Where are the electrons of Bk³³⁺?

The berkelium ion Bk³³⁺ has 64 electrons and a fixed nucleus, with H = Σᵢ(−½∇ᵢ² − 97/rᵢ) + W (continuum, nonrelativistic, atomic units), where W sums 1/rᵢⱼ over 2016 pairs. Let n count the electrons within R of the nucleus. Bound ⟨n⟩ in an exact ground state, of energy E, for R = 0.021, 0.07, 0.18, 0.33 and 0.77 bohr.

Bounds are rounded outwards (lower ones down, upper ones up). The gap and percentages come from the printed numbers.

The Hartree–Fock determinant [Kr] 4d¹⁰ 4f¹⁴ 5s² 5p² ³P gives E ≤ −28609. So for any number t, a lower bound L on H + tn gives, in the ground state, t⟨n⟩ ≥ L − E ≥ L + 28609. Smearing the 64 electrons to Gaussians of width s lowers their repulsion, and their difference from a screening charge (charges q shaped like exp(−r²/a²)) has a positive Coulomb energy. Dropping that square gives Onsager's inequality W ≥ Σᵢu(rᵢ) − D, with u(r) = maxₛ[Σq erf(r/√(a² + s²))/r − 1/(√(2π)s)] and D = ΣΣqq′/√(π(a² + a′²)). That leaves independent electrons, whose lowest levels we add up. At t = 0, (q, a) = (2, 0.016), (6.9, 0.048), (17.5, 0.12), (37, 0.3) gives D ≤ 8509.65 (the unrounded sum of self-energies near 99.7, 396, 1018, 1821 and cross terms near 308, 326, 278, 1054, 948, 2261). At a few radii, with one term for each Gaussian and the smeared electron's self-energy last, adding the terms as rounded:

r | best s | u(r) | screened charge 97 − ru
0.01 | 0.011 | 107 + 156 + 163 + 139 − 36 = 529 | 91.7
0.02 | 0.013 | 83 + 149 + 162 + 139 − 31 = 502 | 87.0
0.05 | 0.022 | 39.6 + 113.1 + 153.2 + 137.5 − 18.1 = 425.3 | 75.7
0.1 | 0.035 | 20.0 + 67.8 + 129.9 + 133.3 − 11.4 = 339.6 | 63.0
0.2 | 0.060 | 10.0 + 34.5 + 84.4 + 119.3 − 6.6 = 241.6 | 48.7
0.5 | 0.15 | 4.00 + 13.80 + 34.99 + 71.41 − 2.66 = 121.54 | 36.2
1 | 0.39 | 2.00 + 6.90 + 17.49 + 36.85 − 1.02 = 62.22 | 34.8

Lower bounds on the filled levels of −½∇² − 97/r + u are 1s² −4191.26, 2s² −771.82, 2p⁶ −751.41, 3s² −227.49, 3p⁶ −216.98, 3d¹⁰ −196.83, 4s² −86.09, 4p⁶ −81.04, 4d¹⁰ −71.44, 4f¹⁴ −58.08, 5s² −43.49, 5p² −41.20, so E ≥ −20515.10 − 8509.65 ≥ −29025. That gap, 416 or 1.5% of the upper bound's size, gets divided by t, so t can't be small, while a large t distorts the atom.

The term tn is a barrier of radius R for t > 0, which bounds the count from below, and a well for t < 0, which bounds it from above. The screening is refitted each time. The table has the best t tried from a round series, and, if that gives information, a smaller and a larger one.

R | t | L | count
0.021 | 1000 | −27076 | ≥ 1.5
0.021 | 2000 | −25336 | ≥ 1.6
0.021 | 5000 | −21721 | ≥ 1.3
0.021 | −700 | −30525 | ≤ 2.8
0.021 | −1500 | −32398 | ≤ 2.6
0.021 | −3000 | −36518 | ≤ 2.7
0.07 | 200 | −27112 | ≥ 7.4
0.07 | 500 | −24619 | ≥ 7.9
0.07 | 1000 | −21758 | ≥ 6.8
0.07 | −150 | −30598 | ≤ 13.3
0.07 | −300 | −32306 | ≤ 12.4
0.07 | −700 | −37654 | ≤ 13.0
0.18 | 70 | −27156 | ≥ 20.7
0.18 | 150 | −25250 | ≥ 22.3
0.18 | 300 | −22619 | ≥ 19.9
0.18 | −70 | −31092 | ≤ 35.5
0.18 | −150 | −33771 | ≤ 34.5
0.18 | −300 | −39676 | ≤ 36.9
0.33 | 30 | −27704 | ≥ 30.1
0.33 | 70 | −26212 | ≥ 34.2
0.33 | 150 | −23710 | ≥ 32.6
0.33 | −50 | −31559 | ≤ 59.0
0.33 | −100 | −34321 | ≤ 57.2
0.33 | −200 | −40365 | ≤ 58.8
0.77 | 20 | −27780 | ≥ 41.4
0.77 | 50 | −26037 | ≥ 51.4
0.77 | 100 | −23831 | ≥ 47.7
0.77 | −1000 | −92991 | ≤ 64.4 (no information)

For the barrier of height 500 and radius 0.07, (q, a) = (2.1, 0.017), (6.2, 0.06), (22, 0.15), (33, 0.33) gives D ≤ 7681.33 and, per electron, the lower bounds 1s² −3753.62, 2s² −554.93, 2p⁶ −471.64, 3s² −186.94, 3d¹⁰ −181.65, 3p⁶ −170.62, 4s² −76.09, 4p⁶ −70.54, 4d¹⁰ −67.16, 4f¹⁴ −62.37, 5s² −40.09, 5p² −37.73, so H + tn ≥ −16936.88 − 7681.33 ≥ −24619. Hence ⟨n⟩ ≥ (−24619 + 28609)/500 ≥ 7.9.

For the well of depth 300 and radius 0.07, (q, a) = (1.8, 0.015), (8.8, 0.047), (15.6, 0.11), (37.2, 0.29) gives D ≤ 9101.21 and, per electron, the lower bounds 1s² −4452.22, 2p⁶ −966.89, 2s² −950.85, 3s² −243.60, 3p⁶ −231.39, 3d¹⁰ −228.63, 4s² −89.66, 4p⁶ −84.30, 4d¹⁰ −79.37, 4f¹⁴ −55.87, 5s² −44.71, 5p² −42.33, so H + tn ≥ −23204.40 − 9101.21 ≥ −32306. Hence ⟨n⟩ ≤ (−32306 + 28609)/(−300) ≤ 12.4.

Taking the best rows, and that the count lies between 0 and 64:

R | subshells with ⟨r⟩ < R | determinant's count | certified count | enclosed charge 97 − ⟨n⟩
0.021 | 1s | 2.0 | 1.6 to 2.6 | 94.4 to 95.4
0.07 | 1s 2s 2p | 10.0 | 7.9 to 12.4 | 84.6 to 89.1
0.18 | 1s 2s 2p 3s 3p 3d | 27.6 | 22.3 to 34.5 | 62.5 to 74.7
0.33 | 1s 2s 2p 3s 3p 3d 4d 4f | 46.2 | 34.2 to 57.2 | 39.8 to 62.8
0.77 | 1s 2s 2p 3s 3p 3d 4s 4p 4d 4f 5s 5p | 63.0 | 51.4 to 64.0 | 33.0 to 45.6

The intervals span 50%, 45%, 44%, 50% and 20% of the determinant's counts. On average at most 12.6 electrons lie beyond 0.77 bohr.